7 repelling beads joined by 10 springs

Classical beads a to g move in three dimensions. Each of the springs ab, af, bc, be, cd, ce, cf, de, dg, ef has the energy r²/2, and each of the 21 pairs of beads adds −ln r, r being their distance. Springs can cross. Enclose the lowest energy E₀.

Bounds are rounded outwards (lower ones down, upper ones up), the best c down, and energies in other dimensions up. Gaps come from the printed bounds.

For any w > 0, −ln r ≥ m(w) − wr²/2 with m = (1 + ln w)/2, and equality at w = 1/r². Giving each pair a weight w leaves Σ m(w) plus a quadratic form in the positions, with the matrix Ω = L − L(w), where L is the springs' graph Laplacian and L(w) that of the weights. So Ω ⪰ 0 proves E₀ ≥ Σ m(w).

Equal weights. The degrees are 2, 3, 4, 3, 4, 3, 1, and det(λ − L) = λ(λ − 2)(λ − 3)(λ − 5)(λ³ − 10λ² + 27λ − 14). Its lowest nonzero root, 0.6766, must cover the eigenvalue 7w of L(w), so w = 0.09665 (rounded down) and E₀ ≥ −14.04.

Paths. There are 10, 7, 3, 1 pairs at graph distances D = 1, 2, 3, 4. Try w = c/D². By Cauchy–Schwarz a pair's r² is at most D times the sum of r² along a shortest path, so it loads each spring there by c/D, shared equally among such paths. The loads, divided by c, are
dg: 1 + 2/2 + 2/3 + 1/4 = 2.9167
cd de: 1 + 2/2 + (3/2)/3 + (1/2)/4 = 2.625
bc be cf ef: 1 + (4/3)/2 + (3/4)/3 + (1/4)/4 = 1.9792
ab af: 1 + (4/3)/2 + (1/2)/3 + (1/2)/4 = 1.9583
ce: 1
Loads up to 1 keep Ω ⪰ 0, so c ≈ 0.3429. The unrounded c gives m ≈ −0.0352, −0.7284, −1.1338, −1.4215 and E₀ ≥ −10.28. Testing Ω directly allows c = 0.413, for −8.32.

Free weights. E is convex in the Gram matrix of the beads, so its minimum in 6 dimensions is easy to find, and its unrounded distances give the best w, here rounded down.
pairs | D | r | w | m
ab af | 1 | 1.396 | 0.513 | 0.1663
bc be cf ef | 1 | 1.397 | 0.512 | 0.1653
cd de | 1 | 1.677 | 0.355 | −0.0178
ce | 1 | 0.770 | 1.68 | 0.7594
dg | 1 | 1.754 | 0.325 | −0.0620
ac ae | 2 | 2.471 | 0.163 | −0.4070
bd df | 2 | 2.891 | 0.119 | −0.5643
bf | 2 | 1.243 | 0.647 | 0.2823
cg eg | 2 | 3.408 | 0.086 | −0.7267
ad | 3 | 4.073 | 0.0602 | −0.9050
bg fg | 3 | 4.619 | 0.0468 | −1.0309
ag | 4 | 5.827 | 0.0294 | −1.2634
Ω has the diagonal 0.558, 0.65, 0.692, 1.667, 0.692, 0.65, 0.38, and exact elimination finds only the positive pivots 0.558, 0.225, 0.114, 0.129, 0.009, 0.001. So E₀ ≥ −5.689. Weights of 14 digits (<0.01 s) give −5.668378, and with the best of 150 descents in 3D,
−5.668378 ≤ E₀ ≤ −5.668377.

Relative to the spring energy, which the virial theorem fixes at 10.5, the gap is 80% with equal weights, 44% with paths, 25% with the best c and under 0.0001% with free weights. The relaxed optimum spans 3 dimensions (numerically), with Σx² = 22.9, 0.772, 0.297 along its principal axes. The best energies found in 1D (−4.6035) and in 2D (−5.6129) obey the same bound.